Two-sided bounds for a Dirac particle in the soft-core Coulomb potential

In the continuum in two dimensions (ħ = c = 1, unit mass), the radial Dirac equations are G′ + κG/r = (1 + E − V)F and F′ − κF/r = (1 − E + V)G, with V = −0.4/√(r² + 25). Bound the lowest level above −1 for κ = −1/2, κ = −3/2 and κ = 1/2. Errors are relative to the binding energy 1 − E.

Bounds are rounded outwards (lower ones down, upper ones up). Errors come from the printed numbers.

Eliminating F shows that Q = ∫[(G′ + κG/r)²/(1 + E − V) + (1 − E + V)G²] dr vanishes on an eigenfunction. Its denominator is positive for E > −1, as V ≤ 0. Completing the square with any guess y(r) for −F/G gives Q ≥ ∫(1 + y²)(L − E)G² dr, where L = V + (1 − y² + y′ − 2κy/r)/(1 + y²). So E ≥ inf L. Since Q falls as E rises, any G with Q < 0 at a trial energy under 1 puts a level below it (Talman's minimax). Averages are taken in G². From a simple start, and with coefficients from convex optimization, each step adds the term that does best and can be rounded and proved in interval arithmetic, with near ties going to the shorter formula. A few of the others, picked by rank, are compared with it, using unrounded and uncertified optima. The tables give L at a few radii, the lower bound's error, and the time to round and prove it. Errors are measured from the middle of a validated node count's interval.

Take κ = −1/2. As V ≥ −0.4/r, E ≥ √(1 − (0.4/0.5)²) ≥ 0.600 (827%).
1. With y = 0.07, L = V + (0.9951 + 0.07/r)/1.0049 ≥ 0.9445, tightest at r ≈ 3.4.
2. Adding e^(−0.2r) removes 92% of the error. That gain would be 98% as large with r/(100 + r²) and 36% with r/√(4 + r²). With y = 0.12 − 0.12e^(−0.2r), y′ + y/r = 0.12/r + 0.024(r − 5)e^(−0.2r)/r and L ≥ 0.95584, tightest at r ≈ 5.3.
3. Adding r e^(−0.5r) removes 89% of the error. That gain would be 99.6% as large with 1/(2 + r) and 55% with r/(400 + r²). With y = 0.1193 − 0.1191e^(−0.2r) − 0.0059r e^(−0.5r), y′ + y/r = 0.1193/r + 0.02382(r − 5)e^(−0.2r)/r + 0.00295(r − 4)e^(−0.5r) and L ≥ 0.95672, tightest at r ≈ 2.6 and 7.9.
4. Adding r/(5 + r) removes 64% of the error. That gain would be 45% as large with r/(100 + r²) and 2.8% with r e^(−2r). With y = 0.028 − 0.0277e^(−0.2r) − 0.01183r e^(−0.5r) + 0.12056r/(5 + r), y′ + y/r = 0.028/r + 0.00554(r − 5)e^(−0.2r)/r + 0.005915(r − 4)e^(−0.5r) + 0.12056(10 + r)/(5 + r)² and L ≥ 0.956793, tightest at r ≈ 3.1 and 6.9.
A node count gives 0.95683362 < E < 0.95683363.
step | L(0.6) | L(2.4) | L(5.2) | L(9.2) | L(20) | error | time
1 | 1.0269 | 0.9472 | 0.9482 | 0.9596 | 0.9743 | 29% | 10 ms
2 | 0.96410 | 0.95754 | 0.95585 | 0.95626 | 0.95947 | 2.3% | 0.1 s
3 | 0.95680 | 0.95673 | 0.95678 | 0.95676 | 0.95975 | 0.26% | 0.2 s
4 | 0.956805 | 0.956802 | 0.956802 | 0.956836 | 0.957502 | 0.094% | 0.3 s
G = √r e^(−0.15r) has ⟨V⟩ ≈ −0.052584 and ⟨0.15²/(1.9587 − V)⟩ ≈ 0.011188, whose sum is below −0.0413, so E ≤ 0.9587 (4.3%). G = √r e^(−0.273√(r² + 64)) has ⟨V⟩ ≈ −0.055048935 and ⟨(0.273r/√(64 + r²))²/(1.9568422 − V)⟩ ≈ 0.011891132, whose sum is below −0.0431578, so E ≤ 0.9568422 (0.020%). The Schrödinger equation gives about 0.9568503, rest mass included, which these bounds exclude even without the node count.

Take κ = −3/2. As V ≥ −0.4/r, E ≥ √(1 − (0.4/1.5)²) ≥ 0.9637 (65%).
1. With y = 0.09, L = V + (0.9919 + 0.27/r)/1.0081 ≥ 0.9748, tightest at r ≈ 9.0.
2. Adding e^(−0.2r) removes 94% of the error. That gain would be 95% as large with r/√(100 + r²). With y = 0.091 − 0.091e^(−0.2r), y′ + 3y/r = 0.273/r + 0.0182(r − 15)e^(−0.2r)/r and L ≥ 0.97781, tightest at r ≈ 11.
3. Adding r e^(−0.1r) removes 52% of the error. That gain would be 93% as large with r/√(2500 + r²). With y = 0.099 − 0.098e^(−0.2r) − 0.00175r e^(−0.1r), y′ + 3y/r = 0.297/r + 0.0196(r − 15)e^(−0.2r)/r + 0.000175(r − 40)e^(−0.1r) and L ≥ 0.977916, tightest at r ≈ 5.5 and 15.
A node count gives 0.97801478 < E < 0.97801479.
step | L(3) | L(6.6) | L(11) | L(17) | L(30) | error | time
1 | 1.0046 | 0.9762 | 0.9752 | 0.9771 | 0.9797 | 15% | 20 ms
2 | 0.97900 | 0.97786 | 0.97781 | 0.97808 | 0.97955 | 0.93% | 0.1 s
3 | 0.97908 | 0.977951 | 0.977982 | 0.977929 | 0.978277 | 0.45% | 0.2 s
G = r^(3/2) e^(−0.16r) has ⟨V⟩ ≈ −0.0343467 and ⟨0.16²/(1.97838 − V)⟩ ≈ 0.0127196, whose sum is below −0.02162, so E ≤ 0.97838 (1.7%). G = r^(3/2) e^(−0.203√(r² + 64)) has ⟨V⟩ ≈ −0.034792061 and ⟨(0.203r/√(64 + r²))²/(1.9780213 − V)⟩ ≈ 0.012813326, whose sum is below −0.0219787, so E ≤ 0.9780213 (0.030%).

Take κ = 1/2.
1. With y = −0.97/r + 0.08, y′ − y/r = 1.94/r² − 0.08/r and L ≥ 0.9744, tightest at r ≈ 8.0.
2. Adding e^(−0.2r) removes 95% of the error. That gain would be 95% as large with r/√(100 + r²). With y = −0.97/r + 0.0898 − 0.0949e^(−0.2r), y′ − y/r = 1.94/r² − 0.0898/r + 0.01898(5 + r)e^(−0.2r)/r and L ≥ 0.97765, tightest at r ≈ 4.5 and 12.
3. Adding 1/(5 + r) removes 59% of the error. That gain would be 95% as large with r e^(−0.1r). With y = −0.97/r + 0.103 − 0.0567e^(−0.2r) − 0.2644/(5 + r), y′ − y/r = 1.94/r² − 0.103/r + 0.01134(5 + r)e^(−0.2r)/r + 0.2644(5 + 2r)/(r(5 + r)²) and L ≥ 0.977757, tightest at r ≈ 5.9 and 15.
A node count gives 0.97783274 < E < 0.97783275.
step | L(3) | L(6.5) | L(11) | L(17) | L(30) | error | time
1 | 0.9979 | 0.9751 | 0.9755 | 0.9784 | 0.9818 | 15% | 60 ms
2 | 0.97786 | 0.97773 | 0.97766 | 0.97793 | 0.97954 | 0.82% | 0.1 s
3 | 0.978660 | 0.977768 | 0.977800 | 0.977771 | 0.978174 | 0.34% | 0.2 s
G = r^(3/2) e^(−0.16r) has ⟨V⟩ ≈ −0.0343467 and ⟨(2/r − 0.16)²/(1.97819 − V)⟩ ≈ 0.0125341, whose sum is below −0.02181, so E ≤ 0.97819 (1.6%). G = r^(3/2) e^(−0.19√(r² + 36)) has ⟨V⟩ ≈ −0.035022853 and ⟨(2/r − 0.19r/√(36 + r²))²/(1.9778383 − V)⟩ ≈ 0.012861116, whose sum is below −0.0221617, so E ≤ 0.9778383 (0.025%).

Without the node counts, the best bounds above put E(−3/2) − E(−1/2) between 0.02107 and 0.02123, and E(1/2) − E(−3/2) between −0.00027 and −0.00007, which fixes the sign of this spin–orbit splitting.